The zero-point energy of springs on an infinite decorated chain of three sites per cell

Each site has a position x and a momentum p = −i∂/∂x. H is the sum of h over all shifts of the site numbers by multiples of 3. Enclose the ground-state energy per cell, e₀, for
  (a) 2h = p₁² + p₂² + p₃² + 2x₁² + x₂² + 4x₃² + 2(x₁ − x₂)² + 2(x₁ − x₃)² + (x₂ − x₄)² + (x₂ − x₅)² + 2(x₃ − x₄)²
  (b) 2h = p₁² + p₂² + p₃² + 3x₁² + x₂² + 4x₃² + (x₁ − x₂)² + 4(x₁ − x₃)² + 3(x₂ − x₄)² + 3(x₂ − x₅)² + (x₃ − x₄)²

Bounds are rounded outwards (lower ones down, upper ones up), and the rounded matrix W has its diagonal lowered where the proof needs it. Percentages come from the rounded numbers as printed.

(a) The potential is xᵀKx/2, with K = {K₁₁ = 9, K₁₂ = −2, K₁₃ = −2, K₂₂ = 6, K₂₄ = −1, K₂₅ = −1, K₃₃ = 8, K₃₄ = −2}, symmetric and periodic, with traces taken per cell. Dropping the springs gives e₀ ≥ 3/2 + √2/2 ≥ 2.2071, and a product of Gaussians gives e₀ ≤ ½Σ√Kᵢᵢ = 3/2 + √2 + √6/2 ≤ 4.1390. The exact answer is ½ tr √K, so let W be a rounded, symmetric √K. With A = ∇ + Wx and R = K − W², 2H = A†·A + ΣWᵢᵢ + xᵀRx. If R is diagonally dominant then R ⪰ 0, and ½ tr W is a lower bound. The energy of the state exp(−xᵀWx/2) exceeds that by ¼ tr(RW⁻¹), which is at most (tr R)/(4w) if W ⪰ w > 0.

Take W = {W₁₁ = 2.7, W₁₂ = −0.4, W₁₃ = −0.4, W₂₂ = 2, W₂₄ = −0.2, W₂₅ = −0.2, W₃₃ = 2.5, W₃₄ = −0.4}.
Then R = {R₁₁ = 1.19, R₁₂ = −0.16, R₁₃ = 0.08, R₁₄ = −0.24, R₁₅ = −0.08, R₂₂ = 1.72, R₂₃ = −0.24, R₂₄ = −0.14, R₂₅ = −0.28, R₂₆ = −0.08, R₂₇ = −0.04, R₂₈ = −0.04, R₃₃ = 1.43, R₃₄ = 0.08, R₃₅ = −0.16, R₃₆ = −0.16}, whose diagonal dominates by 0.13, 0.18, 0.47. So e₀ ≥ 3.6. Gershgorin's discs give w = 1, and e₀ ≤ 3.6 + 4.34/(4·1) = 4.685, which does not improve on the earlier upper bound.

Take W = {W₁₁ = 2.86, W₁₂ = −0.4, W₁₃ = −0.36, W₁₄ = −0.04, W₁₅ = −0.02, W₂₂ = 2.32, W₂₃ = −0.04, W₂₄ = −0.22, W₂₅ = −0.24, W₂₆ = −0.02, W₂₇ = −0.02, W₂₈ = −0.02, W₃₃ = 2.72, W₃₄ = −0.36, W₃₅ = −0.04, W₃₆ = −0.02}.
Then R = {R₁₁ = 0.3488, R₁₂ = −0.0244, R₁₃ = −0.034, R₁₄ = −0.0012, R₁₅ = −0.0272, R₁₆ = −0.0304, R₁₇ = −0.014, R₁₈ = −0.0136, R₁₉ = −0.0004, R₁,₁₀ = −0.0004, R₁,₁₁ = −0.0004, R₂₂ = 0.2888, R₂₃ = −0.0372, R₂₅ = 0.0012, R₂₆ = 0.0032, R₂₇ = 0.0268, R₂₈ = 0.022, R₂₉ = −0.0132, R₂,₁₀ = −0.01, R₂,₁₁ = −0.01, R₂,₁₂ = −0.0004, R₂,₁₃ = −0.0004, R₂,₁₄ = −0.0004, R₃₃ = 0.338, R₃₄ = −0.038, R₃₅ = 0.0396, R₃₆ = −0.0232, R₃₇ = −0.0312, R₃₈ = −0.0184, R₃₉ = −0.0012, R₃,₁₀ = −0.0008, R₃,₁₁ = −0.0008}, whose diagonal dominates by 0.08, 0.006, 0.0416. So e₀ ≥ 3.95. Gershgorin's discs give w = 1.04, and e₀ ≤ 3.95 + 0.9756/(4·1.04) ≤ 4.1846, which does not improve on the earlier upper bound.

Hence 3.95 ≤ e₀ ≤ 4.1390, a gap of 9.8% of the upper bound on what the springs add (4.139 − 2.2071 = 1.9319). Numerically (uncertified) e₀ ≈ 4.0442, so the upper bound has 50% of the slack.

(b) Now K = {K₁₁ = 12, K₁₂ = −1, K₁₃ = −4, K₂₂ = 11, K₂₄ = −3, K₂₅ = −3, K₃₃ = 9, K₃₄ = −1}. Without springs, e₀ ≥ 3/2 + √3/2 ≥ 2.3660, and a product of Gaussians gives e₀ ≤ ½Σ√Kᵢᵢ = 3/2 + √3 + √11/2 ≤ 4.8904.

Keeping only the diagonal and the bonds, take W = {W₁₁ = 3, W₁₂ = −0.2, W₁₃ = −0.6, W₂₂ = 2.8, W₂₄ = −0.5, W₂₅ = −0.5, W₃₃ = 2.6, W₃₄ = −0.2}.
Then R = {R₁₁ = 2.31, R₁₂ = −0.09, R₁₃ = −0.64, R₁₄ = −0.22, R₁₅ = −0.1, R₂₂ = 2.37, R₂₃ = −0.22, R₂₄ = −0.2, R₂₅ = −0.3, R₂₆ = −0.3, R₂₇ = −0.25, R₂₈ = −0.25, R₃₃ = 1.84, R₃₄ = 0.12, R₃₅ = −0.04, R₃₆ = −0.12}, whose diagonal dominates by 0.47, 0.07, 0.28. So e₀ ≥ 4.2. Gershgorin's discs give w = 1.1, and e₀ ≤ 4.2 + 6.52/(4·1.1) = 125/22 ≤ 5.6819, which does not improve on the earlier upper bound.

Take W = {W₁₁ = 3.2, W₁₂ = −0.2, W₁₃ = −0.65, W₁₄ = −0.05, W₂₂ = 3, W₂₃ = −0.05, W₂₄ = −0.5, W₂₅ = −0.5, W₂₆ = −0.05, W₂₇ = −0.05, W₂₈ = −0.05, W₃₃ = 2.75, W₃₄ = −0.15}.
Then R = {R₁₁ = 1.0175, R₁₂ = −0.07, R₁₃ = −0.175, R₁₄ = 0.0975, R₁₅ = −0.135, R₁₆ = −0.0425, R₁₇ = −0.0125, R₁₈ = −0.01, R₂₂ = 1.1975, R₂₃ = 0.0575, R₂₄ = −0.0775, R₂₅ = −0.1775, R₂₆ = −0.07, R₂₇ = 0.0175, R₂₈ = 0.04, R₂₉ = −0.06, R₂,₁₀ = −0.0525, R₂,₁₁ = −0.05, R₂,₁₂ = −0.0025, R₂,₁₃ = −0.0025, R₂,₁₄ = −0.0025, R₃₃ = 0.9875, R₃₄ = −0.1675, R₃₅ = −0.0575, R₃₆ = −0.1, R₃₇ = −0.01, R₃₈ = −0.0025}, whose diagonal dominates by 0.0375, 0.0425, 0.1425. So e₀ ≥ 4.475. Gershgorin's discs give w = 1.05, and e₀ ≤ 4.475 + 3.2025/(4·1.05) = 5.2375, which does not improve on the earlier upper bound.

Hence 4.475 ≤ e₀ ≤ 4.8904, a gap of 16% of the upper bound on what the springs add (4.8904 − 2.366 = 2.5244). Numerically e₀ ≈ 4.7399, so the lower bound has 64% of the slack.